A ground-state bootstrap for a spin-½ chain with XXZ, ZXX, XZ, ZX and X terms

Each site n ∈ ℤ has a spin ½, with Pauli matrices Xₙ, Yₙ, Zₙ, and

H = Σₙ [XₙXₙ₊₁Zₙ₊₂ + ZₙXₙ₊₁Xₙ₊₂ − XₙZₙ₊₁ − ZₙXₙ₊₁ + Xₙ].

Without a trial state, bound ⟨XₙZₙ₊₂⟩ and the energy per site, e, in every translation-invariant ground state.

Bounds are rounded outwards (lower ones down, upper ones up). Widths and percentages come from the printed bounds.

A ground state is stationary and no local operator A can lower its energy, so ⟨[H, A]⟩ = 0 and ⟨A†[H, A]⟩ ≥ 0. Here

[H, Xₙ] = 2i(−Xₙ₋₁Yₙ − YₙXₙ₊₁ + Xₙ₋₂Xₙ₋₁Yₙ + YₙXₙ₊₁Xₙ₊₂),
[H, Yₙ] = 2i(Zₙ + Xₙ₋₁Xₙ − Zₙ₋₁Zₙ + XₙXₙ₊₁ − ZₙZₙ₊₁ − Xₙ₋₂Xₙ₋₁Xₙ + Zₙ₋₂Xₙ₋₁Zₙ + Xₙ₋₁ZₙZₙ₊₁ + Zₙ₋₁ZₙXₙ₊₁ − XₙXₙ₊₁Xₙ₊₂ + ZₙXₙ₊₁Zₙ₊₂),
[H, Zₙ] = 2i(−Yₙ + Zₙ₋₁Yₙ + YₙZₙ₊₁ − Zₙ₋₂Xₙ₋₁Yₙ − Xₙ₋₁YₙZₙ₊₁ − Zₙ₋₁YₙXₙ₊₁ − YₙXₙ₊₁Zₙ₊₂).

A semidefinite program over locally translation-invariant density matrices on four spins gives only ⟨XₙZₙ₊₂⟩ ≥ −1. Each line adds one equation, or the real part of one inequality, rescaled and with its strings translated to the origin. It was picked for its gain and brevity, from up to 12 violated ones tried at that step. Its value at the previous optimum and the program's new bound follow.
- A = X₁ − 2iY₁Z₂ − iZ₁Y₂: ⟨9X₁ − 6X₁Z₂ − 4Z₁X₂ − 4X₁Z₃ − 2Z₁X₃ + 7X₁X₂Z₃ − X₁Z₂X₃ + 4Z₁X₂X₃ + 2X₁X₂Z₄ + 2Z₁X₂X₄ + 2X₁X₃Z₄⟩ ≤ 0 (was 4.00), and now ⟨XₙZₙ₊₂⟩ ≥ −0.905.
- A = Y₁Y₂ − iY₁Z₂: ⟨4X₁ − 2Z₁ + 2X₁X₂ − 3X₁Z₂ − 3Z₁X₂ + 5X₁X₂Z₃ − 2X₁Z₂X₃ + Z₁X₂X₃ + 2X₁X₂Z₃X₄ + 2Z₁X₂X₃X₄⟩ ≤ −2 (was −0.58), and now ⟨XₙZₙ₊₂⟩ ≥ −0.882.
- A = 2X₁ − 2iY₁Z₂ − iZ₁Y₂: ⟨18X₁ − 13X₁Z₂ − 11Z₁X₂ − 12X₁Z₃ − 4Z₁X₃ + 17X₁X₂Z₃ − 4X₁Z₂X₃ + 11Z₁X₂X₃ + 8X₁X₂Z₄ + 4Z₁X₂X₄ + 4X₁X₃Z₄⟩ ≤ 0 (was 1.99), and now ⟨XₙZₙ₊₂⟩ ≥ −0.852.
- A = Z₁Y₂: ⟨Z₁ + Y₁Y₂ − Z₁X₂ − Z₁Z₂ − Z₁X₂X₃ − Z₁Y₂Y₃ + Z₁Z₂Z₃ + Z₁X₂X₃X₄ + Z₁X₂Y₃Y₄ − Z₁Z₂X₃Z₄⟩ = 0 (was 0.61), and now ⟨XₙZₙ₊₂⟩ ≥ −0.843.

Starting afresh from ⟨XₙZₙ₊₂⟩ ≤ 1:
- A = Y₁ − 2iZ₁ − iZ₁X₂: ⟨4X₁ − 2Z₁ + 2X₁X₂ − X₁Z₂ + 4X₁Z₃ + Z₁X₃ + 6X₁X₂Z₃ + 5Z₁X₂X₃ + Z₁X₂X₄ + 2Z₁X₂X₃X₄⟩ ≤ −2 (was 4.00), and now ⟨XₙZₙ₊₂⟩ ≤ 0.828.
- A = Y₁: ⟨Z₁ + 2X₁X₂ − 2Z₁Z₂ − 2X₁X₂X₃ + X₁Z₂Z₃ + 2Z₁X₂Z₃ + Z₁Z₂X₃⟩ = 0 (was −1.06), and now ⟨XₙZₙ₊₂⟩ ≤ 0.804.
- A = X₁Y₂: ⟨X₁ + X₁Z₂ + Z₁Z₂ − X₁X₃ + Z₁Z₃ + X₁X₂X₃ − X₁Y₂Y₃ − X₁Z₂Z₃ − X₁X₂X₃X₄ + X₁X₂Y₃Y₄ + X₁Z₂X₃Z₄⟩ = 0 (was −0.60), and now ⟨XₙZₙ₊₂⟩ ≤ 0.785.
- A = Y₁Z₂: ⟨Z₁ − X₁Z₂ + Y₁Y₂ − Z₁Z₂ − X₁X₂Z₃ − Y₁Y₂Z₃ + Z₁Z₂Z₃ + X₁X₂X₃Z₄ + Y₁Y₂X₃Z₄ − Z₁X₂Z₃Z₄⟩ = 0 (was 0.31), and now ⟨XₙZₙ₊₂⟩ ≤ 0.778.

Starting afresh from e ≤ 1.699:
- A = Y₁ + 2iZ₁Z₂: ⟨5X₁ − 4Z₁ − 10X₁Z₂ + 4Y₁Y₂ − 10Z₁X₂ + 4Z₁Z₃ + 11X₁X₂Z₃ − 4Y₁Y₂X₃ + 11Z₁X₂X₃ − 4Z₁X₂Z₄⟩ ≤ −4 (was 21.21), and now e ≤ 0.449.
- A = Y₁Z₂ − 3iZ₁Z₂: ⟨20X₁ − 12Z₁ + 6X₁X₂ − 21X₁Z₂ − 13Z₁X₂ + 6X₁Z₃ + 15X₁X₂Z₃ + 19Z₁X₂X₃ + 6X₁X₂X₃Z₄⟩ ≤ −6 (was 10.65), and now e ≤ 0.151.
- A = Z₁Y₂ − 2iZ₁Z₂: ⟨10X₁ − 8Z₁ + 4X₁X₂ − 5X₁Z₂ − 11Z₁X₂ + 4Z₁X₃ + 9X₁X₂Z₃ + 7Z₁X₂X₃ + 4Z₁X₂X₃X₄⟩ ≤ −4 (was 4.09), and now e ≤ 0.110.

The state may be averaged over complex conjugation and over the Pauli strings that commute with H, which settles many equations. With the remaining ones that fit the window (for single strings A within it), and the inequalities of all A on k adjacent spins, the bounds are as follows. Widths are those of e, relative to the estimate |e| ≈ 2.75712 from the trial state below.

spins | k | equations | ⟨XₙZₙ₊₂⟩ | e | width / |e| | time
3 | 1 | 1 | −1 to 1 | −3.228 to 0.686 | 142% | 0.07 s
4 | 2 | 5 | −0.623 to 0.555 | −2.784 to −0.550 | 81% | 0.2 s
5 | 3 | 22 | 0.283 to 0.432 | −2.768 to −2.326 | 16% | 2 s
6 | 3 | 94 | 0.375 to 0.423 | −2.768 to −2.618 | 5.4% | 33 s

A matrix-product state of bond dimension 32 has ⟨XₙZₙ₊₂⟩ = 0.4174 and proves e ≤ −2.75712. On five spins:

conditions | ⟨XₙZₙ₊₂⟩
equations only | −0.680 to 0.647
equations, k = 1 | −0.677 to 0.559
equations, k = 2 | −0.475 to 0.439
equations, k = 3 | 0.283 to 0.432
e ≤ −2.75712 only | 0.367 to 0.473
equations, k = 3, e ≤ −2.75712 | 0.402 to 0.431

The interval from commutators, of width 0.149, is 1.4 times wider than the one from the trial energy, of width 0.106. On five spins positivity alone gives e ≥ −2.768, and commutators add nothing to these digits. Without a trial state, the best bounds are 0.375 ≤ ⟨XₙZₙ₊₂⟩ ≤ 0.423 and −2.768 ≤ e ≤ −2.618. They come from the first table's row for six spins. The programs' certificates are not printed.